Sharing out the kinetic energy in H₁₀⁹⁺ as a piece of the honeycomb lattice

Nuclei 1–10, each of charge 1, are fixed in the xy plane at (0,0), (0,2), (0,4), (1,1), (1,3), (3,1), (3,3), (4,0), (4,2) and (4,4), with x in units of 0.25 and y in units of 0.25√3. An electron in ℝ³, at distances r₁, …, r₁₀ from them, has H = −½Δ − 1/r₁ − … − 1/r₁₀ in atomic units. How well do fragments of fewer than 10 nuclei bound its ground energy E from below?

Bounds are rounded outwards (lower ones down, upper ones up). Gaps, and the percentages of them closed, come from the printed bounds.

The point group D₂h makes the sites within {1,3,8,10}, {2,9} and {4–7} equivalent. The distances are
site | to 1,3,8,10 | to 2,9 | to 4–7
1 | 1, 1.73, 2 | 0.866, 1.32 | 0.5, 0.866, 1.32, 1.5
2 | 0.866 (×2), 1.32 (×2) | 1 | 0.5 (×2), 0.866 (×2)
4 | 0.5, 0.866, 1.32, 1.5 | 0.5, 0.866 | 0.5, 0.866, 1

If H is an average of Hamiltonians with charges on fewer sites, E is at least the average of their ground energies, since H's ground state is a trial state for each of these fragments. If each fragment's weight is shared among its images under D₂h, it's enough to match the total charges 4 on {1,3,8,10}, 2 on {2,9} and 4 on {4–7}. Single atoms do best with charge 10 each and the weights 2/5, 1/5 and 2/5, which gives E ≥ −50. For more sites, a search with linear programs picks weights, and charges in steps of 0.5. Beyond pairs it skips some sets of sites, favouring the most spread out. Pairs are certified in spheroidal coordinates, larger fragments by Birman–Schwinger.

With nearest-neighbour pairs:
−½Δ − 6/r₁ − 4/r₄ (sites 0.5 apart) ≥ −26.61, weight 2/3
−½Δ − 6/r₂ − 4/r₄ (sites 0.5 apart) ≥ −26.61, weight 1/3
The charges add up: (2/3)(6) = 4 on {1,3,8,10}; (1/3)(6) = 2 on {2,9}; (2/3)(4) + (1/3)(4) = 4 on {4–7}. So E ≥ −(2/3)(26.61) − (1/3)(26.61) ≥ −26.61.

With all pairs:
−½Δ − 5/r₁ − 5/r₇ (sites 1.5 apart) ≥ −15.93, weight 4/5
−½Δ − 5/r₂ − 5/r₉ (sites 1 apart) ≥ −18.12, weight 1/5
The charges add up: (4/5)(5) = 4 on {1,3,8,10}; (1/5)(10) = 2 on {2,9}; (4/5)(5) = 4 on {4–7}. So E ≥ −(4/5)(15.93) − (1/5)(18.12) ≥ −16.37.

With triples:
−½Δ − 3.5/r₁ − 3.5/r₃ − 3.5/r₉ (sites 1.73, 1.32, 1.32 apart) ≥ −11.83, weight 19/113
−½Δ − 3/r₁ − 3.5/r₅ − 3/r₆ (sites 1.32, 0.866, 1 apart) ≥ −12.52, weight 45/113
−½Δ − 3.5/r₁ − 3/r₅ − 3/r₉ (sites 1.32, 1.32, 0.866 apart) ≥ −11.75, weight 24/113
−½Δ − 4/r₁ − 3.5/r₅ − 3.5/r₉ ≥ −14.41, weight 25/113
The charges add up: (19/113)(7) + (45/113)(3) + (24/113)(3.5) + (25/113)(4) = 4 on {1,3,8,10}; (19/113)(3.5) + (24/113)(3) + (25/113)(3.5) = 2 on {2,9}; (45/113)(6.5) + (24/113)(3) + (25/113)(3.5) = 4 on {4–7}. So E ≥ −(19/113)(11.83) − (45/113)(12.52) − (24/113)(11.75) − (25/113)(14.41) ≥ −12.66.

With quadruples:
−½Δ − 2/r₁ − 3/r₂ − 3/r₉ − 2/r₁₀ (sites 0.866, 1.32, 2, 1, 1.32, 0.866 apart) ≥ −12.19, weight 1/3
−½Δ − 2/r₁ − 3/r₅ − 3/r₆ − 2/r₁₀ (sites 1.32, 0.866, 2, 1, 0.866, 1.32 apart) ≥ −12.19, weight 2/3
The charges add up: (1/3)(4) + (2/3)(4) = 4 on {1,3,8,10}; (1/3)(6) = 2 on {2,9}; (2/3)(6) = 4 on {4–7}. So E ≥ −(1/3)(12.19) − (2/3)(12.19) ≥ −12.19.

All 10 nuclei together, with 13 Sturmian shells each, give −11.4396 ≤ E ≤ −11.4357 in 1.8 s. Gaps are measured from −11.4357.
fragments | site sets tried | lower | gap/(−E) | previous gap closed | added time
atoms | 3 | −50 | 337% | – | –
nearest-neighbour pairs | 3 | −26.61 | 133% | 61% | 0.3 s
all pairs | 15 | −16.37 | 43% | 67% | 0.3 s
triples | 12 | −12.66 | 11% | 75% | 15 s
quadruples | 10 | −12.19 | 6.6% | 38% | 14 s

By weight, the chosen pairs are 1.40 apart, against 1.03 over all 45 pairs. Searching again without one pair and its equivalents takes −16.37 to −16.80 for {1,7} and −16.59 for {2,9}. The pair bound lets each fragment choose its own state, with these uncertified moments:
state | ⟨−½Δ⟩ | ⟨1/r⟩ at 1,3,8,10 | ⟨1/r⟩ at 2,9 | ⟨1/r⟩ at 4–7
{1,7}, charges 5, 5 | 12.0 | 2.80 | – | 2.80
{2,9}, charges 5, 5 | 11.0 | – | 2.91 | –
all 10 | 2.9 | 1.04 | 1.66 | 1.71
On average they pay 11.8 of kinetic energy for 28.2 of attraction, where the real state pays 2.9 for 14.3.